Onsager's bound for 24 ions in a round harmonic trap

24 classical point ions move in three dimensions, each of charge q = 1. A pair at distance r has the energy qq′/r, and the trap gives each particle ρ²/2, where ρ is its distance from the centre. Enclose the lowest energy E₀.

Bounds are rounded outwards (lower ones down, upper ones up). Gaps come from the printed bounds.

Onsager's idea is to smear each charge over a ball of radius a. By Newton's theorem that can only lower the repulsions, and it adds the self-energy 3q²/(5a). The result is a charged fluid, whose energy is convex in its density, so it can't lie below the fluid's equilibrium.

The fluid. A layer that encloses the charge y balances at ρ³ = y, and adds (3/2)(y²)^(1/3) per unit charge, whose integral is 0.9(y⁵)^(1/3). Here y runs from 0 to 24, so ρ runs from 0 to 2.8845 and the energy is 179.719.

Smearing also raises a particle's trap energy by (3/10)qa². The two costs are least at a³ = q, when the ball has the fluid's density, and then total 0.9q²/a. So a = 1, and with the unrounded a each particle costs 0.9. Subtracting 21.600 gives E₀ ≥ 158.119.

The best of 300 numerical descents gives 158.119 ≤ E₀ ≤ 158.616. Its particles lie at these ρ:
fluid | crystal | 2a | median distance to the nearest particle
0.00–2.88 | 2 at 0.65–0.67, 22 at 2.14–2.25 | 2.00 | 1.60

Overlapping balls account for 17.4% of the gap (uncertified, from unrounded values): 68 pairs within 2.00, the closest at 1.33. The rest is the smeared crystal's energy above the fluid's. Relative to the correlation energy, 21.10, by which the crystal undercuts the 179.719 of the fluid, the gap is 2.4%. Other shapes, each at its best size, do no better:
smearing | lower bound | gap
hollow spheres | 157.04 | 7.5%
Gaussian clouds | 157.38 | 5.9%

By the virial theorem the trap holds a third of E₀, so in any ground state its energy is between 52.706 and 52.872, and the root-mean-square ρ between 2.0957 and 2.0991.